Certified correlations of the spin-(½, 1, ½) XXZ double comb with single-ion anisotropy

Each cell n ∈ ℤ has spins aₙ, bₙ and cₙ of lengths ½, 1 and ½ (ħ = 1), and

H = Σₙ [bˣₙbˣₙ₊₁ + bʸₙbʸₙ₊₁ + 3 bᶻₙbᶻₙ₊₁ + 0.25 [aˣₙbˣₙ + aʸₙbʸₙ + bˣₙcˣₙ + bʸₙcʸₙ + (bᶻₙ)²] + 0.75 (aᶻₙbᶻₙ + bᶻₙcᶻₙ)].

Bound the mean of O = bᶻₙbᶻₙ₊₁, averaged over n, in every ground state, and then other correlations.

Bounds, including those on probabilities, are rounded outwards (lower ones down, upper ones up). Widths and probabilities come from the printed bounds.

The spectrum of O runs from −1 to 1. A matrix-product state of bond dimension χ = 32 has energy at most U = −3.6106 per cell. A ground state of H is a trial state for H + tΣₙO, so if that operator's energy is at least L(t), then t⟨O⟩ ≥ L(t) − U.

For t = −2, that operator is the sum of the translates of

K = bˣ₁bˣ₂ + bʸ₁bʸ₂ + bᶻ₁bᶻ₂ + 0.25 (aˣ₂bˣ₂ + aʸ₂bʸ₂) + 0.25 (bˣ₁cˣ₁ + bʸ₁cʸ₁) + 0.75 aᶻ₂bᶻ₂ + 0.75 bᶻ₁cᶻ₁ + 0.125 (bᶻ₁)² + 0.125 (bᶻ₂)².

The sectors of K begin at −2.2254 for total Sᶻ = 0, −1.884 for ±1, −0.518 for ±2 and 2 for ±3. The lowest is a root of 32λ⁴ + 88λ³ − 8λ² − 127λ − 58. So ⟨O⟩ ≤ (−2.226 + 3.6106)/(−2) ≤ −0.692.

Averaged over translations, any state's density matrix on the consecutive sites b₁, c₁, a₂, b₂, c₂, a₃, b₃ (written b₁…b₃) has equal marginals on its first and last four spins. Minimizing the energy over all such matrices, at round values of t picked with hindsight from the optimization below, gives:

t | L(t) | ⟨O⟩
−1 | −2.665 | ≤ −0.945
−0.5 | −3.134 | ≤ −0.953
−0.2 | −3.4201 | ≤ −0.952
0.2 | −3.8059 | ≥ −0.977
0.5 | −4.098 | ≥ −0.975
1 | −4.586 | ≥ −0.976

With t optimized for each side, and shown rounded, the interval closes as follows. A longer cluster gave a lower L(0) and is left out. Each row rests on separate certificates, which are not printed. Widths are fractions of the operator's spectral range.

best cluster tried of each length, by L(0) | L(0) | best t (lower, upper) | ⟨O⟩ | width | time
b₁…b₂ | −3.845 | 15, −1.84 | −0.997 to −0.693 | 15% | 0.1 s
a₁…b₂ | −3.822 | 14, −1.919 | −0.997 to −0.731 | 13% | 0.2 s
a₁…c₂ | −3.818 | 14, −1.9 | −0.997 to −0.734 | 13% | 0.2 s
b₁…b₃ | −3.6125 | 0.47, −0.35 | −0.974 to −0.954 | 1.0% | 1 s

Without any U, b₁…b₃ allows −1 to 1; with U = −3.49999 (χ = 1), −1 to −0.856; with U = −3.6095 (χ = 2), −0.976 to −0.951.

The same method bounds other means. The last two columns, from the density matrix that gives L(0) and from the trial state, are uncertified.

operator | spectral range | proved on b₁…b₃ | width | at L(0) | trial state
bˣₙbˣₙ₊₁ + bʸₙbʸₙ₊₁ | 2.828 | −0.241 to −0.181 | 2.1% | −0.211 | −0.204
bᶻₙbᶻₙ₊₁ | 2 | −0.974 to −0.954 | 1.0% | −0.965 | −0.966
aˣₙbˣₙ + aʸₙbʸₙ | 1.414 | −0.066 to −0.015 | 3.6% | −0.041 | −0.039
aᶻₙbᶻₙ | 1 | −0.4911 to −0.4836 | 0.75% | −0.4880 | −0.4888
(bᶻₙ)² | 1 | 0.970 to 0.983 | 1.3% | 0.977 | 0.978
cᶻₙaᶻₙ₊₁ | 0.5 | −0.2498 to −0.2471 | 0.54% | −0.2491 | −0.2492
cˣₙaˣₙ₊₁ + cʸₙaʸₙ₊₁ | 1 | −0.039 to 0.036 | 7.5% | −0.002 | −0.001
aᶻₙcᶻₙ | 0.5 | 0.2469 to 0.2498 | 0.58% | 0.2491 | 0.2492
aˣₙcˣₙ + aʸₙcʸₙ | 1 | −0.0006 to 0.0030 | 0.36% | 0.0009 | 0.0008

These averages over n have consequences. The spin bₙ has z component 0 with mean probability 1.7 to 3.0%. The signs of ⟨cˣₙaˣₙ₊₁ + cʸₙaʸₙ₊₁⟩ and ⟨aˣₙcˣₙ + aʸₙcʸₙ⟩ stay open.